When do the charges 1 and −4 bind the state (0,1,1)?

An electron in ℝ³ has H = −½Δ − 1/r_A + 4/r_B in atomic units, with A and B fixed R apart. In ξ = (r_A+r_B)/R and η = (r_B−r_A)/R, that state has axial angular momentum m = 1, no node in ξ and one node in η. We enclose the critical distance R* beyond which its energy E is negative.

Bounds are rounded outwards (lower ones down, upper ones up). Gaps and percentages come from the printed bounds, and the last table's shares are rounded down.

Far apart it is A's n = 3 parabolic state with n₁ = 0 and n₂ = 1, and E ≈ −1/18 + 4/R + 18/R², whose first two terms cancel at R = 72. By scaling, a level once bound stays so as R grows. At zero energy, 2r_Ar_B·H splits into X = −∂(ξ²−1)∂ + 1/(ξ²−1) + 3Rξ and Y = −∂(1−η²)∂ + 1/(1−η²) − 5Rη. The state is bound exactly when X's lowest eigenvalue α and Y's second β have α + β < 0.
Put κ² = 6R and x = κ(ξ−1). Expand in Laguerre functions, f = √x e^(−x/2) Σ cₖLₖ⁽¹⁾(x), whose squared norms go as the binomials C(k+1,1). X is the diagonal κ(2k+2) + κ²/2 + ¼, plus D†D with D = x d/dx + ½, minus 0.5κ/(x+2κ). D†D is a sum of squares, Σ ¼C(k+1,1)[k·cₖ₋₁ − (k+2)cₖ₊₁]². The last term is −1/4 plus more squares, since f²x/(x+2κ) is the minimum of (f−d)² + xd²/(2κ) over a second series d with coefficients dₖ. On series Σ (2l+1)uₗPₗ⁽¹⁾(η) of associated Legendre functions, Y has the form Σ C(l+1,2)[(2l+1)(l²+l−5R)uₗ² + 5R(l+2)(uₗ−uₗ₊₁)²]. Dropping squares lowers every eigenvalue, setting coefficients to zero raises it, and the negative pivots of Gaussian elimination count a form's negative eigenvalues. Forms are shown rounded, but their pivots come from the exact ones.

Take κ = 20.5, so R = 1681/24, and drop the squares that reach k ≥ 2 or l ≥ 13. X − 250 leaves a tail ≥ 83.1 and
1.125c₀² + 84.25c₁² + 0.25(2c₁)² + 0.25(c₀ − d₀)² + 0.5(c₁ − d₁)² + 0.01220(d₀ − d₁)²,
with the pivots 0.262 (d₀), 1.14 (c₀), 0.512 (d₁), 85.3 (c₁), so α ≥ 250. Y + 250 leaves a tail ≥ 81.7 and this matrix:
l | diagonal | to l+1 | pivot
1 | 756 | −1051 | 756
2 | 3840 | −4203 | 2380
3 | 11004 | −10506 | 3583
4 | 24300 | −21013 | −6505
5 | 46200 | −36772 | 114072
6 | 79716 | −58835 | 67862
7 | 128520 | −88253 | 77511
8 | 197064 | −126075 | 96582
9 | 290700 | −173353 | 126126
10 | 415800 | −231138 | 177536
11 | 579876 | −300479 | 278953
12 | 409273 | – | 85607
With one negative pivot, β ≥ −250, so R* ≥ 1681/24.

Take κ = 22, so R = 242/3, and zero the coefficients with k ≥ 2 or l ≥ 13. X − 290 leaves the form
−4c₀² + 80c₁² + 0.25(2c₁)² + 0.5c₀² + 0.75(2c₁)² + 0.25(c₀ − d₀)² + 0.5(c₁ − d₁)² + 0.01136(d₀ − d₁)² + 0.03409d₁²,
with the pivots 0.261 (d₀), −3.49 (c₀), 0.545 (d₁), 84.0 (c₁), so α < 290. Y + 290 leaves this matrix:
l | diagonal | to l+1 | pivot
1 | 876 | −1210 | 876
2 | 4440 | −4840 | 2769
3 | 12684 | −12100 | 4223
4 | 27900 | −24200 | −6770
5 | 52800 | −42350 | 139308
6 | 90636 | −67760 | 77762
7 | 145320 | −101640 | 86275
8 | 221544 | −145200 | 101803
9 | 324900 | −199650 | 117803
10 | 462000 | −266200 | 123638
11 | 640596 | −346060 | 67451
12 | 869700 | – | −905774
With 2 negative pivots, β < −290, so R* < 242/3.

With R tuned, longer cuts close in on R*:
Laguerre terms | Legendre terms | R* ≥ | R* < | gap/R* | time
2 | 3 | 21.3 | none | – | 10 ms
2 | 6 | 44.3 | none | – | 10 ms
2 | 9 | 60.6 | 91.9 | 41% | 10 ms
2 | 12 | 73.0 | 76.1 | 4.1% | 10 ms
2 | 15 | 74.93 | 75.48 | 0.73% | 10 ms
3 | 15 | 75.433 | 75.463 | 0.040% | 20 ms
3 | 18 | 75.45549 | 75.45587 | 0.00050% | 20 ms
4 | 21 | 75.45555 | 75.45586 | 0.00041% | 20 ms
6 | 21 | 75.4558430 | 75.4558435 | 6.6×10⁻⁷% | 30 ms
The estimate 72 was 4.6% too small.

Past 75.5, separation at E < 0 encloses the energy:
R | E | share of −1/18, at least | large-R series
83 | [−0.00651, −0.00517] | 9.3% | −0.00475
98 | [−0.0131, −0.0130] | 23% | −0.0129
120 | [−0.0211, −0.0210] | 37% | −0.0210
150 | [−0.0282, −0.0281] | 50% | −0.0281
230 | [−0.0379, −0.0378] | 68% | −0.0378
380 | [−0.0450, −0.0449] | 80% | −0.0449